C₂¹¹⁺ at a bond length of 1.5, lowest δu state: a moment bootstrap for the energy, and which identities to add

An electron moves around two fixed nuclei on the z axis: A, of charge 6, at z = −0.75, and B, of charge 6, at z = 0.75. Its distances are a from A and b from B. E is the lowest level with angular momentum 2 about the z axis that is odd in z. In atomic units, without the constant Coulomb energy between A and B,
  H = −∇²/2 + V, with V = −6/a − 6/b.
A large variational calculation gives E ≈ −4.29181 (computed), and the continuum for this symmetry starts at 0. The task is to prove a lower bound without a basis set.

The configurations are |a − b| ≤ 1.5 ≤ a + b. Let c = (a² + b² − 2.25)/(2ab), the cosine of the angle between the directions to A and B. Also z = (a² − b²)/3. The lowest state is unique and has no nodes beyond those that its symmetry forces, so it is χ times a function of a and b that is symmetric in a and b, where χ = (x + iy)²z. As ∇²χ = 0, ∇²(χf) = χΔf, where Δf = ∇²f + 2∇χ·∇f/χ. Then
  |∇a|² = 1, |∇b|² = 1, ∇a·∇b = c, Δa = 3/(2az) + 8/a, Δb = 8/b − 3/(2bz).

Let ψ be the lowest state, ⟨X⟩ the mean of X with weight |ψ|², and g = ∇ ln(ψ/χ). For any function f, ⟨f(H − E)⟩ = 0, which after integrating by parts reads
  ⟨f|g|²/2 + f(V − E) − Δf/4⟩ = 0.
For any vector field Y, integrating by parts gives
  ⟨Y·g + div Y/2⟩ = 0,
where div includes the weight |χ|², so that div(h∇v) = ∇h·∇v + hΔv. Here Y and ∇f must stay bounded near the charges, have no jumps, and grow at most like a power, so that no boundary term is left. The bootstrap keeps a few of these identities, forgets that they come from a wave function, and allows any probability distribution of the configuration and of g that satisfies them. The bound is the lowest energy of any allowed distribution. An identity that this distribution already satisfies can't improve it alone. One that it violates may not either, if other distributions tie with it. To prove a bound, add the identities with multipliers, so that f and Y become sums. Completing the square in g gives
  ⟨f(V − E) − Δf/4 + div Y/2 − |Y|²/(2f)⟩ ≤ 0, provided that f ≥ 0.
So if the function in these brackets is nowhere negative with E₀ in place of E, then (E − E₀)⟨f⟩ ≥ 0, and E ≥ E₀. “Proved” means that this was verified rigorously for all configurations by Bernstein subdivision. Proved bounds are rounded down, and the gaps and their percentages come from the bounds and E as printed. Limits are for ε → 0⁺, and a vanishing probability can still add to a mean that is large there. The distributions are rounded, so they meet even the kept identities only to within about 3% of their terms.

Each round scans a list of 16 simple identities for single additions, taking each f with its matching Y. It also looks for groups, by adding all the identities up to some degree and, if they gain, dropping the least useful in turn. It sets aside additions that gain too little, are numerically doubtful, or would bring more than 6 new identities or 17 in all. Of the rest it keeps the one with the largest estimate of ln(old gap/new gap)/(n + 1), even if another has a better bound. Here n is the number of identities added, and the gap is to the computed E. Any other additions shown are picked afterwards, and only if their bounds are worse and don't nearly tie. The tests on the distributions also come afterwards, and play no part in the choice.

Start with (1) and (2):
  (1) f = 1: ⟨|g|²⟩/2 − 6⟨1/a⟩ − 6⟨1/b⟩ − E = 0.
  (2) Y = ∇a + ∇b: ⟨∇a·g⟩ + ⟨∇b·g⟩ + 3⟨1/(az)⟩/4 − 3⟨1/(bz)⟩/4 + 4⟨1/a⟩ + 4⟨1/b⟩ = 0.
With f = 1 and Y = 2∇a + 2∇b, E ≥ −8 is proved, which leaves a gap of 3.7 to the computed E.
The allowed distribution with the lowest energy is about this one (computed), which no wave function has:
  probability 1 at a = 1/ε + 1.5, b = 1/ε (far away, on the axis, on the side of B), with g = −2∇a − 2∇b
  probability 2.7ε at a = 1.5 + ε, b = ε (at B), with g = −2∇a − 2∇b

Round 1. Some of the candidate identities, tested on this distribution with E = −8:
  (3) f = a + b: ⟨(a + b)|g|²⟩/2 − 3⟨1/(az)⟩/8 + 3⟨1/(bz)⟩/8 − 2⟨1/a⟩ − 2⟨1/b⟩ − 12 − 6⟨a/b⟩ − 6⟨b/a⟩ − E⟨a + b⟩ = 0.
    Here the left side tends to +∞.
  (4) Y = a∇b + b∇a: ⟨b∇a·g⟩ + ⟨a∇b·g⟩ − 3⟨a/(bz)⟩/4 + 3⟨b/(az)⟩/4 + 4⟨a/b⟩ + 4⟨b/a⟩ + ⟨c⟩ = 0.
    Here the left side tends to −∞.
  (5) f = a³ + b³: ⟨(a³ + b³)|g|²⟩/2 − 9⟨a/z⟩/8 + 9⟨b/z⟩/8 − 15⟨a⟩/2 − 15⟨b⟩/2 − 6⟨a³/b⟩ − 6⟨a²⟩ − 6⟨b³/a⟩ − 6⟨b²⟩ − E⟨a³ + b³⟩ = 0.
    Here the left side tends to +∞.
  (6) Y = a³∇b + b³∇a: ⟨b³∇a·g⟩ + ⟨a³∇b·g⟩ − 3⟨a³/(bz)⟩/4 + 3⟨b³/(az)⟩/4 + 4⟨a³/b⟩ + 4⟨b³/a⟩ + 3⟨a²c⟩/2 + 3⟨b²c⟩/2 = 0.
    Here the left side tends to −∞.
  (7) Y = a³∇a + b³∇b: ⟨a³∇a·g⟩ + ⟨b³∇b·g⟩ + 3⟨a²/z⟩/4 − 3⟨b²/z⟩/4 + 11⟨a²⟩/2 + 11⟨b²⟩/2 = 0.
    Here the left side tends to −∞.
  (8) f = ab: ⟨ab|g|²⟩/2 + 3⟨a/(bz)⟩/8 − 3⟨b/(az)⟩/8 − 2⟨a/b⟩ − 2⟨b/a⟩ − 6⟨a⟩ − 6⟨b⟩ − ⟨c⟩/2 − E⟨ab⟩ = 0.
    Here the left side tends to +∞.
  (9) Y = ab∇a + ab∇b: ⟨ab∇a·g⟩ + ⟨ab∇b·g⟩ − 3⟨a/z⟩/4 + 3⟨b/z⟩/4 + ⟨a(9 + c)⟩/2 + ⟨b(9 + c)⟩/2 = 0.
    Here the left side tends to −∞.
Adding identities to those kept so far would give (computed):
  (3) and (4): E ≥ −4.4
  (5), (6) and (7): E ≥ −4.6
  (8) and (9): E ≥ −5.5
Keep (3) and (4). Leaving one of them out would give, for example (computed):
  (3) alone: E ≥ −5.4
With f = 1 + 0.79a + 0.79b and Y = (2.89 + 1.8b)∇a + (2.89 + 1.8a)∇b, E ≥ −4.422 is proved, which leaves a gap of 0.13.

Round 2. Some of the candidate identities:
  (10) Y = a∇a + b∇b: ⟨a∇a·g⟩ + ⟨b∇b·g⟩ + 9 = 0.
Adding identities to those kept so far would give (computed):
  (10): E ≥ −4.382
  (8) and (9): no gain (meaning under about 1% of what is left to gain)
Keep (10). With f = 1 + 0.025a + 0.025b and Y = (1.771 − 0.3a + 0.23b)∇a + (1.771 + 0.23a − 0.3b)∇b, E ≥ −4.384 is proved, which leaves a gap of 0.092.
The allowed distribution with the lowest energy is about this one (computed), which no wave function has:
  probability 0.914 at a = 2.34, b = 1.28 (on the side of B), with g = −1.25∇a − 1.77∇b
  probability 0.086 at a = 1, b = 0.5 (between A and B, on the side of B), with g = −1.53∇a − 1.78∇b

Round 3. Some of the candidate identities, tested on this distribution with E = −4.384:
  (11) f = a² + b²: ⟨(a² + b²)|g|²⟩/2 − 9 − 6⟨a²/b⟩ − 6⟨a⟩ − 6⟨b²/a⟩ − 6⟨b⟩ − E⟨a² + b²⟩ = 0.
    Here the left side is 26.9 − 9.0 − 24.5 − 13.3 − 4.0 − 7.3 + 29.0 ≈ −2.2.
  (12) Y = a²∇b + b²∇a: ⟨b²∇a·g⟩ + ⟨a²∇b·g⟩ − 3⟨a²/(bz)⟩/4 + 3⟨b²/(az)⟩/4 + 4⟨a²/b⟩ + 4⟨b²/a⟩ + ⟨ac⟩ + ⟨bc⟩ = 0.
    Here the left side is −4.0 − 14.0 − 2.8 + 0.4 + 16.3 + 2.6 + 1.7 + 0.9 ≈ 1.1.
  (13) Y = a²∇a + b²∇b: ⟨a²∇a·g⟩ + ⟨b²∇b·g⟩ + 3⟨a/z⟩/4 − 3⟨b/z⟩/4 + 5⟨a⟩ + 5⟨b⟩ = 0.
    Here the left side is −13.4 − 4.2 + 1.5 − 0.8 + 11.1 + 6.1 ≈ 0.3.
  (5) as above.
    Here the left side is 56.5 − 2.3 + 1.2 − 16.7 − 9.1 − 55.9 − 30.5 − 5.0 − 9.1 + 60.2 ≈ −10.7.
  (6) as above.
    Here the left side is −5.1 − 32.6 − 5.9 + 0.5 + 37.3 + 3.3 + 6.0 + 1.8 ≈ 5.3.
  (7) as above.
    Here the left side is −31.4 − 5.3 + 3.2 − 0.9 + 28.0 + 8.4 ≈ 2.0.
  (14) f = a²b + ab²: ⟨(a²b + ab²)|g|²⟩/2 + 3⟨a²/(bz)⟩/8 + 3⟨a/z⟩/4 − 3⟨b²/(az)⟩/8 − 3⟨b/z⟩/4 − 2⟨a²/b⟩ − 9⟨a⟩/2 − 2⟨b²/a⟩ − 9⟨b⟩/2 − 6⟨a²⟩ − 12⟨ab⟩ − ⟨ac⟩ − 6⟨b²⟩ − ⟨bc⟩ − E⟨a²b + ab²⟩ = 0.
    Here the left side is 41.1 + 1.4 + 1.5 − 0.2 − 0.8 − 8.2 − 10.0 − 1.3 − 5.5 − 30.5 − 33.4 − 1.7 − 9.1 − 0.9 + 43.7 ≈ −13.9.
  (15) Y = a²b∇b + ab²∇a: ⟨ab²∇a·g⟩ + ⟨a²b∇b·g⟩ − 3⟨a²/z⟩/4 + 3⟨b²/z⟩/4 + 9⟨a²⟩/2 + 9⟨b²⟩/2 + 2⟨abc⟩ = 0.
    Here the left side is −9.4 − 17.9 − 3.2 + 0.9 + 22.9 + 6.8 + 4.4 ≈ 4.5.
  (16) Y = a²b∇a + ab²∇b: ⟨a²b∇a·g⟩ + ⟨ab²∇b·g⟩ + 10⟨ab⟩ + ⟨a²c⟩/2 + ⟨b²c⟩/2 = 0.
    Here the left side is −17.2 − 9.8 + 27.8 + 2.0 + 0.6 ≈ 3.4.
  (8) as above.
    Here the left side is 11.3 + 0.7 − 0.2 − 3.7 − 1.1 − 13.3 − 7.3 − 0.3 + 12.2 ≈ −1.7.
  (9) as above.
    Here the left side is −7.3 − 7.6 − 1.5 + 0.8 + 10.8 + 5.9 ≈ 1.1.
Adding identities to those kept so far would give (computed):
  (11), (12) and (13): E ≥ −4.351
  (5), (6) and (7): E ≥ −4.354
  (14), (15) and (16): E ≥ −4.362
  (8) and (9): no gain
Keep (11), (12) and (13). Leaving one of them out would give, for example (computed):
  (11) and (12) alone: E ≥ −4.358
  (11) and (13) alone: no gain
With f = 1 + 4.14a + 4.14b and Y = (5.4 + 5.4a + 6b − a² + b²)∇a + (5.4 + 6a + 5.4b + a² − b²)∇b, E ≥ −4.352 is proved, which leaves a gap of 0.060.
The allowed distribution with the lowest energy is about this one (computed), which no wave function has:
  probability 0.932 at a = 2.16, b = 1.26 (on the side of B), with g = −1.42∇a − 1.86∇b
  probability 0.068 at a = 1.2, b = 0.3 (between A and B, on the side of B), with g = −1.71∇a − 2.16∇b
  probability 0.14ε² at a = 1/ε + 1.5, b = 1/ε (far away, on the axis, on the side of B), with g = −1.01∇a − 1.74∇b

Round 4. Some of the candidate identities, tested on this distribution with E = −4.352:
  (9) as above.
    Here the left side is −7.4 − 7.8 − 1.6 + 0.9 + 10.1 + 5.8 ≈ 0.0.
  (5) as above.
    Here the left side tends to +∞.
  (6) as above.
    Here the left side tends to −∞.
  (7) as above.
    Here the left side tends to −∞.
  (8) as above.
    Here the left side is 12.4 + 0.8 − 0.2 − 3.7 − 1.1 − 12.6 − 7.2 − 0.3 + 11.8 ≈ −0.1.
Adding identities to those kept so far would give (computed):
  (9): no gain
  (5), (6) and (7): E ≥ −4.306
  (8) and (9): E ≥ −4.348
Keep (5), (6) and (7). Leaving one of them out would give, for example (computed):
  (5) and (6) alone: E ≥ −4.309
With f = 1 + 0.968a + 0.968b − 0.374a² − 0.374b² + 0.047a³ + 0.047b³ and Y = (2.823 + 0.57a + 0.8b − 0.6a² + 0.07b² + 0.09a³ − 0.03b³)∇a + (2.823 + 0.8a + 0.57b + 0.07a² − 0.6b² − 0.03a³ + 0.09b³)∇b, E ≥ −4.3061 is proved, which leaves a gap of 0.014.

Round 5. Adding identities to those kept so far would give (computed):
  (8) and (9): E ≥ −4.3023
  (16): E ≥ −4.3054
Keep (8) and (9). Leaving one of them out would give, for example (computed):
  (8) alone: E ≥ −4.3051
  (9) alone: no gain
With f = 1 + 6.358a + 6.358b − 1.805a² − 1.2ab − 1.805b² + 0.27a³ + 0.27b³ and Y = (7.713 + 6.16a + 6.56b − 2.93a² − 2ab − 0.3b² + 0.5a³ + 0.09b³)∇a + (7.713 + 6.56a + 6.16b − 0.3a² − 2ab − 2.93b² + 0.09a³ + 0.5b³)∇b, E ≥ −4.3026 is proved, which leaves a gap of 0.011.
One more round was tried, but did not end in a better proved bound.

With 13 identities, the gap is 0.29% of the first one, and 0.25% of the binding energy.